Exactly solvable pieces for the spin-3/2 Heisenberg model on a bond-depleted face-centred cubic lattice, J = (1, 1/4)

Spins 3/2 sit on an infinite face-centred cubic lattice with 1/6 of its bonds removed. Its 3D cell has two sites (A1, A2), and A2(1,0,0) is A2 shifted by (1,0,0) cells. Each cell's ten bonds form two symmetry classes:
class 1, J₁ = 1: A1–A2, A1–A2(1,0,0), A1–A2(0,−1,0), A1–A2(0,0,−1), A1–A2(1,−1,0), A1–A2(1,0,−1), A1–A2(0,−1,−1), A1–A2(1,−1,−1) (making a connected net)
class 2, J₂ = 1/4: A1–A1(1,0,0), A2–A2(0,1,0) (making chains)
H = Σ J Sᵢ·Sⱼ counts each bond once, with ħ = 1. Bound the ground-state energy per site, e.

Decimal bounds are rounded outwards (lower ones down, upper ones up). Gaps and percentages come from the printed numbers.

Let cₖ be the mean of ⟨S·S⟩ over class k. The classes have 4 and 1 bonds per site, so e = 4c₁ + (1/4)c₂. An operator inequality on a small piece, averaged over its symmetry copies, constrains c₁ and c₂ in any state. Minimizing e under such constraints gives a lower bound. A piece's sites are numbered as listed, and a sum of spins shares its letter with its quantum number.

Single bonds allow −15/4 ≤ c₁, c₂ ≤ 9/4, so e ≥ −255/16, with the optimum c = (−15/4, −15/4).

Stars.
(a) On the eight-arm star {A1, A2, A2(1,0,0), A2(0,−1,0), A2(0,0,−1), A2(1,−1,0), A2(1,0,−1), A2(0,−1,−1), A2(1,−1,−1)}, K = S₂+…+S₉ and T = S₁+K give S₁·K = (1/2)T(T+1) − (1/2)K(K+1) − 15/8, with minimum −39/2 at (K, T) = (12, 21/2) (next −18 at (11, 19/2), then −33/2 at (10, 17/2)). Its eight bonds of class 1 give 8c₁ ≥ −39/2, which the last optimum's −30 violates.
(b) On the ten-arm star {A1, A2, A1(1,0,0), A1(−1,0,0), A2(1,0,0), A2(0,−1,0), A2(0,0,−1), A2(1,−1,0), A2(1,0,−1), A2(0,−1,−1), A2(1,−1,−1)}, K = S₂+…+S₁₁ and T = S₁+K give S₁·K = (1/2)T(T+1) − (1/2)K(K+1) − 15/8, with minimum −24 at (K, T) = (15, 27/2) (next −45/2 at (14, 25/2), then −21 at (13, 23/2)). Its bonds 1–2, 1–5, 1–6, 1–7, 1–8, 1–9, 1–10, 1–11 (class 1) and 1–3, 1–4 (class 2) give 8c₁ + 2c₂ ≥ −24, which the last optimum's −75/2 violates.
By (a) and (b), e = (3/8)(8c₁) + (1/8)(8c₁ + 2c₂) ≥ −117/16 − 3 = −165/16, now at c = (−39/16, −9/4).

Simplices.
(c) On the tetrahedron {A1, A2, A1(−1,0,0), A2(0,−1,0)}, T = S₁+S₂+S₃+S₄ gives S₁·S₂ + S₁·S₃ + S₁·S₄ + S₂·S₃ + S₂·S₄ + S₃·S₄ = (1/2)T(T+1) − 15/2, with minimum −15/2 at T = 0 (next −13/2 at 1, then −9/2 at 2). Its bonds 1–2, 1–4, 2–3, 3–4 (class 1) and 1–3, 2–4 (class 2) give 4c₁ + 2c₂ ≥ −15/2, which the last optimum's −57/4 violates.
By (a) and (c), e = (7/16)(8c₁) + (1/8)(4c₁ + 2c₂) ≥ −273/32 − 15/16 = −303/32, now at c = (−39/16, 9/8).

Complete multipartite pieces.
(d) On the square {A1, A2, A1(−1,0,0), A2(0,−1,0)} (opposite corners first), K = S₁+S₂, L = S₃+S₄ and T = K+L give K·L = (1/2)T(T+1) − (1/2)L(L+1) − (1/2)K(K+1), with minimum −12 at (K, L, T) = (3, 3, 0) (next −11 at (3, 3, 1)). Its bonds 1–4, 2–3 (class 1) and 1–3, 2–4 (class 2) give 2c₁ + 2c₂ ≥ −12, which the last optimum's −21/8 satisfies.
They gain nothing, as c = (−39/16, 9/8) still satisfies both inequalities kept for these pieces. The other is 8c₁ ≥ −21, from equal weights on the complete bipartite graph of 2 + 4 sites {A1, A1(1,0,0), A2(1,0,0), A2(1,−1,0), A2(1,0,−1), A2(1,−1,−1)}.

Pieces with weighted inner bonds.
(e) On the four-triangle windmill {A1, A2, A2(0,−1,0), A2(1,0,0), A2(1,−1,0), A2(0,0,−1), A2(0,−1,−1), A2(1,0,−1), A2(1,−1,−1)}, K = S₂+S₃, L = S₄+S₅, M = S₆+S₇, N = S₈+S₉, P = K+L+M+N and T = S₁+P give 2S₁·P + S₈·S₉ + S₆·S₇ + S₄·S₅ + S₂·S₃ = T(T+1) − P(P+1) + (1/2)N(N+1) + (1/2)M(M+1) + (1/2)L(L+1) + (1/2)K(K+1) − 75/4, with minimum −30 at (K, L, M, N, P, T) = (2, 2, 2, 2, 8, 13/2), (2, 2, 2, 3, 9, 15/2), (2, 2, 3, 3, 10, 17/2), (2, 3, 3, 3, 11, 19/2) and (3, 3, 3, 3, 12, 21/2) (next −29), up to swapping like groups of sites. Its eight class-1 and four class-2 bonds, counted with their weights, give 16c₁ + 4c₂ ≥ −30, which the last optimum's −69/2 violates.
By (a) and (e), e = (3/8)(8c₁) + (1/16)(16c₁ + 4c₂) ≥ −117/16 − 15/8 = −147/16, now at c = (−39/16, 9/4).

Trial states give upper bounds.
Put A2 down and A1 up in every cell. Then 8 of 8 and 0 of 2 bonds are antiparallel, so c = (−9/4, 9/4) and e ≤ −135/16 = −8.4375.
On each antiparallel bond, with i up and j down, now apply exp(−2iθ SˣᵢSʸⱼ), and write s = sin θ, u = cos θ. These gates commute, and a partner of spin S shortens a site's mean spin by u^(2S). Summing 2S over a site's partners gives m = 24. With g = uᵐ⁻¹, a gated bond's ⟨S·S⟩ is multiplied by gᵢgⱼ + s(gᵢ + gⱼ), and any other's by u^(2S) for each partner that its ends don't share:
  c₁ = −(9/4)u⁴⁶ − (9/2)su²³
  c₂ = (9/4)u²⁴
At s = 0.04, c ≈ (−2.34536, 2.20718) and e ≤ −8.8296.

Each row keeps the pieces above it, except in the last column. Gaps run from the exact fractions above to the −8.8296 of the gated state, relative to its magnitude.
pieces added | inequalities kept for these pieces (the strongest for each left side) | e ≥ | gap | e ≥ from these and single bonds
single bonds | 4 | −15.9375 | 81% | −15.9375
stars | 7 | −10.3125 | 17% | −10.3125
simplices | 1 | −9.4688 | 7.2% | −11.4375
complete multipartite pieces | 2 | −9.4688 | 7.2% | −11.3438
pieces with weighted inner bonds | 102 | −9.1875 | 4.1% | −9.1875
The last column also rests on:
  for simplices, e = (7/4)(−c₂) + (4c₁ + 2c₂) ≥ −63/16 − 15/2 = −183/16
  for complete multipartite pieces, e = (1/8)(2c₁ + 2c₂) + (15/32)(8c₁) ≥ −3/2 − 315/32 = −363/32
  for pieces with weighted inner bonds, e = (3/4)(−c₂) + (1/4)(16c₁ + 4c₂) ≥ −27/16 − 15/2 = −147/16
Of the inequalities kept in all rows together, 106 aren't printed above, as no bound in the table needs them.

So −9.1875 ≤ e ≤ −8.8296. The gated state leaves slack 0.7371 in (a) and 1.3030 in (e). Multiplied by 3/8 and 1/16, that is 77% and 23% of the gap of 0.3579. With e ≤ −8.8296, single bonds and the lettered inequalities force −2.438 ≤ c₁ ≤ −2.318; c₂ ≥ 1.772. Separable pairs have c₁ ≥ −9/4, so there are entangled bonds in class 1.

Varying J₂ alone also uses:
  16c₁ + 13c₂ ≥ −165/4, from weights 5 (1–2, 1–3, 1–4, 1–5) and 3 (3–4, 3–5, 4–5) on the 5-site piece {A1, A1(1,0,0), A2, A1(−1,0,0), A2(0,−1,0)}
  8c₁ + 3c₂ ≥ −57/4, from weights 1 (1–2, 1–3, 1–4, 1–5, 1–6, 2–3, 2–4, 2–5, 2–6, 3–4, 5–6) on the 6-site piece {A1, A1(1,0,0), A2(1,0,0), A2(1,−1,0), A2(1,0,−1), A2(1,−1,−1)}
  32c₁ + 15c₂ ≥ −225/4, from weights 5 (1–2, 3–4, 5–6) and 4 (1–3, 1–4, 1–5, 1–6, 2–3, 2–4, 2–5, 2–6) on the 6-site piece {A1, A1(1,0,0), A2(1,0,0), A2(1,−1,0), A2(1,0,−1), A2(1,−1,−1)}
The bound is then a broken line:
J₂ | optimal c | e ≥
0 to 1 | (−39/16, 9/4) | −39/4 + (9/4)J₂
1 to 3/2 | (−33/16, 3/4) | −33/4 + (3/4)J₂
3/2 to 15/8 | (−15/8, 1/4) | −15/2 + (1/4)J₂
15/8 to 2 | (−225/352, −105/44) | −225/88 − (105/44)J₂